Lower bounds from smaller clusters, for charges (−3, +2, +2, −1) of masses (3, 1.5, 1.5, 1) in a plane

Four point charges move in a continuous plane, with H = Σ pᵢ²/2mᵢ + Σᵢ<ⱼ qᵢqⱼ/rᵢⱼ and ħ = 1. Particles 1 to 4 have charges −3, +2, +2, −1 and masses 3, 1.5, 1.5, 1. E is the bottom of the spectrum, at zero total momentum, with identical particles symmetric in space. Labels such as 12 name groups of particles. Bound E by splitting H.

Bounds are rounded outwards (lower ones down, upper ones up). Gaps, and percentages of them, come from the printed numbers.

If H is split into pieces, E is at least the sum of their ground energies. An attraction −g/r with kinetic energy νk²/2, where the momentum k is conjugate to the separation, has the ground energy −2g²/ν. An isolated pair has ν = 1/mᵢ + 1/mⱼ:
attracting pairs | g | ν | energy alone
12, 13 | 6 | 1 | −72
24, 34 | 2 | 5/3 | −4.8

Drop the repulsions (14, 23) and divide each particle's kinetic energy equally among its attractions. Rounded down, the pairs get ν₁₂ = ν₁₃ = 0.5; ν₂₄ = ν₃₄ = 5/6, so E ≥ −2[2 × 36/0.5 + 2 × 4/(5/6)] = −307.20. Better, particle 1 gives 0.5 to 12 and 0.5 to 13; 2 gives all to 12; 3 gives all to 13; 4 gives 0.5 to 24 and 0.5 to 34. Then ν₁₂ = ν₁₃ = 5/6; ν₂₄ = ν₃₄ = 0.5, and E ≥ −2[2 × 36/(5/6) + 2 × 4/0.5] = −204.80.

At zero total momentum p₁ can be eliminated, and any combination Σcₙpₙ with cⱼ − cᵢ = 1 (and c₁ = 0) is conjugate to the separation of i and j. A semidefinite program picks
k₁₂ = p₂ + 0.177p₃ + 0.348p₄, ν₁₂ = 0.956
k₁₃ = 0.177p₂ + p₃ + 0.348p₄, ν₁₃ = 0.956
k₂₄ = −0.127p₂ + 0.033p₃ + 0.873p₄, ν₂₄ = 0.722
k₃₄ = 0.033p₂ − 0.127p₃ + 0.873p₄, ν₃₄ = 0.722
To three decimals, Σνk² is 0.998p₂² + 0.998p₃² + 1.332p₄² + 0.665p₂·p₃ + 0.665p₂·p₄ + 0.665p₃·p₄, and twice the kinetic energy is p₂² + p₃² + 1.333p₄² + 0.667p₂·p₃ + 0.667p₂·p₄ + 0.667p₃·p₄. Unrounded, the latter minus the former is positive semidefinite. So E ≥ −2[2 × 36/0.956 + 2 × 4/0.722] ≥ −172.79.

A triple can also keep part of a repulsion. Each takes a positive part of the kinetic form, which fixes its three ν (rounded here, with their shares of the isolated values; the rest of each is spent in triples that lack that pair). Its energy is at least inf (hφ)/φ for its Hamiltonian h and any φ > 0 (Barta). Here log φ is a polynomial of 255 terms in compactified distances, and Bernstein expansions verify the infimum. With optimized shares:
123: potential −5.28/r₁₂ − 5.28/r₁₃ + 4/r₂₃, with ν₁₂ = 0.8619 (86%), ν₁₃ = 0.8619 (86%), ν₂₃ = 1.0577 (79%). Its pair 12 alone would have −64.69, and the triple is above −83.106.
124 (and likewise 134): potential −0.72/r₁₂ − 2/r₂₄ + 1.5/r₁₄, with ν₁₂ = 0.1378 (14%), ν₂₄ = 0.8982 (54%), ν₁₄ = 0.4912 (37%). Its pair 24 alone would have −8.907, and the triple is above −9.044.
No attraction goes to 234. So E ≥ −83.106 − 2 × 9.044 ≥ −101.20.

From above, 200 correlated Gaussians give E ≤ −98.67, in ball arithmetic. Relative to that energy:
pieces | E ≥ | gap | seconds
pairs, equal shares | −307.20 | 211% | –
pairs, tuned shares | −204.80 | 108% | –
pairs, mixed momenta | −172.79 | 75% | 0.03
triples | −101.20 | 2.6% | 90
Thus −101.20 ≤ E ≤ −98.67, from the row for triples. Triples close 97% of the gap that pairs leave.

The rest is uncertified. The triples' own trial energies add up to −100.22, so up to about 39% of their gap comes from bounding them, and the rest from the splitting. With the repulsions dropped, the best triples would give about −170. In the Gaussian state the repulsion is 9.27 (14) and 38.5 (23), or 64% of the pairs' gap of 74.12. Each triple's mean in that state exceeds its bound. The last column is the loss, relative to |E|, of the best splitting without that triple and its copies.
triple | mean | excess, over all copies | loss without it
123 | −82.330 | 0.776 | 49%
124 (×2) | −8.174 | 1.740 | 17%

The relaxations' optimal ⟨1/r⟩, beside the Gaussian state's:
pairs | coupling | pairs' optimum | triples' optimum | Gaussians
12, 13 | −6 | 25.1 | 19 | 19.3
14 | +3 | dropped | 3.5 | 3.09
23 | +4 | dropped | 9.2 | 9.62
24, 34 | −2 | 11.1 | 4.7 | 3.31